A moment bootstrap for the spinless t–V model on the cross-linked ladder at n = 1/6

Spinless fermions move on an infinite one-dimensional lattice with sites A and B in each cell. Each cell's bonds, with the far end's cell offset in brackets, are of three types:
  α (legs): A–A(1), B–B(1), with t = 1, V = 1.5
  β (rungs): A–B, with t = 0.7, V = 1.05
  γ (diagonals): A–B(1), B–A(1), with t = −0.5, V = 0.75
Each site has five bonds.

  H = Σ_bonds [−t T_ij + V n_i n_j],

with T_ij = c†_i c_j + h.c. and n_i = c†_i c_i. There are n = 1/6 fermions per site, or 1/3 per cell, and e is the ground-state energy per site. Which families of operators raise the lower bound on e most?

Bounds on e are rounded outwards (lower ones down, upper ones up), and a tiny safety margin can shift even round values. Gaps and percentages come from the rounded bounds.

For any operators O_a, the matrix ⟨O_a† O_b⟩ is positive semidefinite. The expectation values (moments) of a ground state averaged over the symmetries of H obey this. So the least energy of all symmetric moments that do, and that have the given density, is a lower bound, which a sum of squares certifies. Sites are named by position, so B1 is site B of cell 1. The equation of motion
  [c(A1), H] = −[c(A0) + c(A2)] + 0.5 [c(B0) + c(B2)] − 0.7 c(B1) + 1.5 [n(A0) + n(A2)] c(A1) + 0.75 [n(B0) + n(B2)] c(A1) + 1.05 n(B1) c(A1)
suggests which O to try.

Positive density matrices on single bonds, kept throughout, give e ≥ −0.61667. At that optimum the amplitudes g = ⟨c†_i c_j⟩ around a site have Σg² = 5 × 0.167² ≈ 0.139, about at Pauli's limit ⟨n⟩(1 − ⟨n⟩) = 0.167 × 0.833 ≈ 0.139. Operators are taken from windows: those of radius 0 to 7, counted in bonds, around the sites A0 B1 hold 2, 8, 12, 16, 20, 24, 28 and 32 sites. Taking as O every c_i and c†_i in the largest window gives −0.32445. With windows of radius 0, 1, 2, 3, 5 and 7 this bound is −0.61667, −0.35834, −0.33389, −0.33005, −0.32574 and −0.32445.

Upper bounds come from trial states. Uncorrelated sites, filled at random, have energy 37/480. A Hartree–Fock state with about equal densities on all sites gives e ≤ −0.28630. Matrix-product states of bond dimension 16, 40 and 100 give e ≤ −0.29231, −0.29291 and −0.29301. A gap is the distance from a lower bound to −0.29301, relative to the energy 37/480 + 0.29301 ≈ 0.37009 gained over the uncorrelated sites.

Each round now tries every remaining family and keeps the best. One-site operators fill the window of radius 5, and the others that of radius 4, which has 46 bonds. Here a pair i, j is a bond; a triple i, j, k is any three connected sites; l is two bonds from i; ñ_i = n_i − ½. Adjoints are included. The 6-site ρ is the density matrix of the sites A0 B0 A1 B1 A2 B2. A ground state also has ⟨[H, O]⟩ = 0, which is tried for number-conserving O of low degree whose equation needs no new moments. Trials above a size limit were skipped. Each entry is the rise of the rounded lower bound, in percent of the distance 0.03144 from −0.32445 to the upper bound, and 0 stands for anything under 0.05.
family | new moments at first | round 1 | round 2 | round 3 | round 4 | round 5 | round 6
{n_i, c†_i c_j} | 210 | 25.0 | 0.3 | 0.1 | 0.8 | kept | kept
c_i c_j | 78 | 0 | 0.4 | 0 | 0 | 0 | 0
ñ_i c_j | 349 | 64.4 | kept | kept | kept | kept | kept
ñ_i ñ_j | 71 | 0 | 0 | 0 | 0 | 0.3 | 0.5
c_i c_j c_k | 385 | 0 | 0.1 | 0.3 | 0 | 0 | not tried
c†_i c_l | 85 | 0 | 0 | 0 | 0 | 0.7 | kept
c_i c_l | 47 | 0 | 0 | 0 | 0 | 0 | 0
ñ_i c_l | 225 | 0 | 12.3 | kept | kept | kept | kept
6-site ρ | 138 | 0 | 4.8 | 1.0 | kept | kept | kept
⟨[H, O]⟩ = 0 | 0 | no equations | no equations | no equations | 0.1 | 0.4 | 0.3
Once ñ_i c_j is in, the gain from ñ_i c_l grows from 0% to 12.3%. Once ñ_i c_j is in, the gain from 6-site ρ grows from 0% to 4.8%. Most of what {n_i, c†_i c_j} offered in round 1 is also supplied by ñ_i c_j. Most of what 6-site ρ offered in round 2 is also supplied by ñ_i c_l.

In the ladder each row adds to those above it. The last columns are some uncertified means at one optimum. Sums and limits use their unrounded values.
added | moments | largest matrix | seconds for this solve alone | lower bound | gap | T_ij on α | T_ij on β | n_i n_j on β | T_ij on γ | n_i n_j on γ | Σg² | Pauli's limit
bonds only | 7 | 2 | <0.1 | −0.61667 | 87% | 0.333 | 0.333 | 0.000 | −0.333 | 0.000 | 0.139 | 0.139
c_i | 35 | 32 | <0.1 | −0.32445 | 8.5% | 0.316 | −0.097 | 0.000 | −0.084 | 0.000 | 0.056 | 0.139
ñ_i c_j | 384 | 124 | 1 | −0.30420 | 3.0% | 0.307 | −0.129 | 0.007 | −0.109 | 0.010 | 0.057 | 0.139
ñ_i c_l | 853 | 188 | 7 | −0.30034 | 2.0% | 0.306 | −0.129 | 0.008 | −0.111 | 0.014 | 0.057 | 0.139
6-site ρ | 945 | 188 | 7 | −0.30001 | 1.9% | 0.307 | −0.125 | 0.008 | −0.107 | 0.014 | 0.057 | 0.139
{n_i, c†_i c_j} | 1121 | 188 | 8 | −0.29977 | 1.8% | 0.307 | −0.126 | 0.009 | −0.108 | 0.015 | 0.057 | 0.139
c†_i c_l | 1345 | 188 | 10 | −0.29955 | 1.8% | 0.307 | −0.127 | 0.009 | −0.109 | 0.015 | 0.057 | 0.139
ñ_i ñ_j | 1589 | 227 | 9 | −0.29939 | 1.7% | 0.307 | −0.129 | 0.009 | −0.111 | 0.015 | 0.057 | 0.139
all the others at once | 2026 | 227 | 16 | −0.29931 | 1.7% | 0.307 | −0.129 | 0.009 | −0.111 | 0.015 | 0.057 | 0.139

From the bound −0.29939 after round 6, leaving out ñ_i c_j costs 0.00292; c_i costs 0.00261; ñ_i c_l costs 0.00146; {n_i, c†_i c_j} costs 0.00062; 6-site ρ costs 0.00045; c†_i c_l costs 0.00027; ñ_i ñ_j costs 0.00016.

The gap 0.00630 of the best bound splits among the terms of H by the difference of their uncertified means:
term | coefficient per site | mean in the bound | in the best trial state | part of the gap
T_ij on α bonds | −1 | 0.3067 | 0.3055 | 0.0012
n_i n_j on α bonds | 1.5 | 0.0012 | 0.0017 | 0.0008
T_ij on β bonds | −0.35 | −0.1288 | −0.1351 | 0.0022
n_i n_j on β bonds | 0.525 | 0.0091 | 0.0127 | 0.0019
T_ij on γ bonds | 0.5 | −0.1112 | −0.1154 | −0.0021
n_i n_j on γ bonds | 0.75 | 0.0152 | 0.0183 | 0.0023

Result: −0.29931 ≤ e ≤ −0.29301, a gap of 1.7%. The best mean-field energy found, −0.28630, is too high by 0.00671 to 0.01301.